Ground-state phase diagram of the 3-state Potts model on the honeycomb lattice

The infinite honeycomb lattice consists of the integer points (x, y) with x − y not divisible by 3, with metric R² = x² + xy + y². Each site has one of 3 colours s, and H = Σ J δ(sᵢ, sⱼ), counting each pair once, with couplings labelled by symmetry class.

class | R² | example | pairs per site
1 | 1 | (1,0) to (0,1) | 3/2
2 | 3 | (2,0) to (0,1) | 3

Bound the ground-state energy per site, E₀, for all real J₁ and J₂.

With spatial averages P = ⟨δ(sᵢ, sⱼ)⟩, the energy per site is E = (3/2)J₁P₁ + 3J₂P₂. An inequality that holds in every state of a small cluster can be averaged over all the cluster's symmetry images. That makes it a linear constraint on these moments in any configuration, periodic or not. Below, a, b, c, … are the values on a cluster's sites, in order, and brackets give the classes of their pairs.

On the triangle a (1,0), b (2,0), c (0,1) [ab, ac in class 1; bc in 2], weights −1, 1, 1 give ⟨Σ N²⟩ = 3 − 4P₁ + 2P₂ ≥ 1, or L₁ = 1 − 2P₁ + P₂ ≥ 0. Here N is the total weight of the sites of one colour, and 3 integers with a given sum have the least Σ N² when as equal as possible.
On the centred triangle a (1,−1), b (1,0), c (2,0), d (0,1) [ab, bc, bd in 1; ac, ad, cd in 2], unit weights give ⟨Σ N²⟩ = 4 + 6P₁ + 6P₂ ≥ 4+1+1, or L₂ = −1 + 3P₁ + 3P₂ ≥ 0.
On the sites of L₂, weights 1, −1, 1, 1 give ⟨Σ N²⟩ = 4 − 6P₁ + 6P₂ ≥ 1+1, or L₃ = 1 − 3P₁ + 3P₂ ≥ 0.

These, with the obvious P₁ ≥ 0 and 1 − P₂ ≥ 0, enclose a polygon with 5 vertices. As E is linear, its least value at a vertex bounds E₀ from below.

vertex | k with Lₖ = 0 | P₁ | P₂ | E
I | 1 | 1 | 1 | (3J₁ + 6J₂)/2
II | – | 0 | 1 | 3J₂
III | 1, 3 | 2/3 | 1/3 | J₁ + J₂
IV | 2, 3 | 1/3 | 0 | J₁/2
V | 2 | 0 | 1/3 | J₂

Periodic structures realize these:
I: colour 1 everywhere.
II: colour 1 where x − y ≡ 2 mod 3; otherwise colour 2 (2-site cell).
III: colour 1 where x − y ≡ 1, 2 mod 6; otherwise colour 2 (4-site cell).
IV: colour 1 at (0,1), (0,2); colour 2 at (1,0), (2,0); otherwise colour 3, with periods (3,0), (0,3) (6-site √3×√3 cell).
V: colour 1 where x − y ≡ 1, 5 mod 9; colour 2 for 4, 8; otherwise colour 3 (6-site cell).

As all 5 are realized, the bound is always exact. A realized vertex is a ground state wherever no adjacent vertex (in brackets) is lower:
I: J₁ ≤ 0 (II), J₁ + 4J₂ ≤ 0 (III).
II: J₁ ≥ 0 (I), J₂ ≤ 0 (V).
III: J₁ + 4J₂ ≥ 0 (I), J₁ + 2J₂ ≤ 0 (IV).
IV: J₁ + 2J₂ ≥ 0 (III), 2J₂ ≥ J₁ (V).
V: J₂ ≥ 0 (II), J₁ ≥ 2J₂ (IV).

The last table starts from the box in which each moment has its own range, and admits the Lₖ by cluster size. It counts the region's vertices and those that a structure realizes. The searches whose results were kept took 0.2 s.

inequalities | vertices | realized | relative area
none | 4 | 2 | 1.50
up to 3 sites | 4 | 2 | 1.13
up to 4 sites | 5 | 5 | 1.00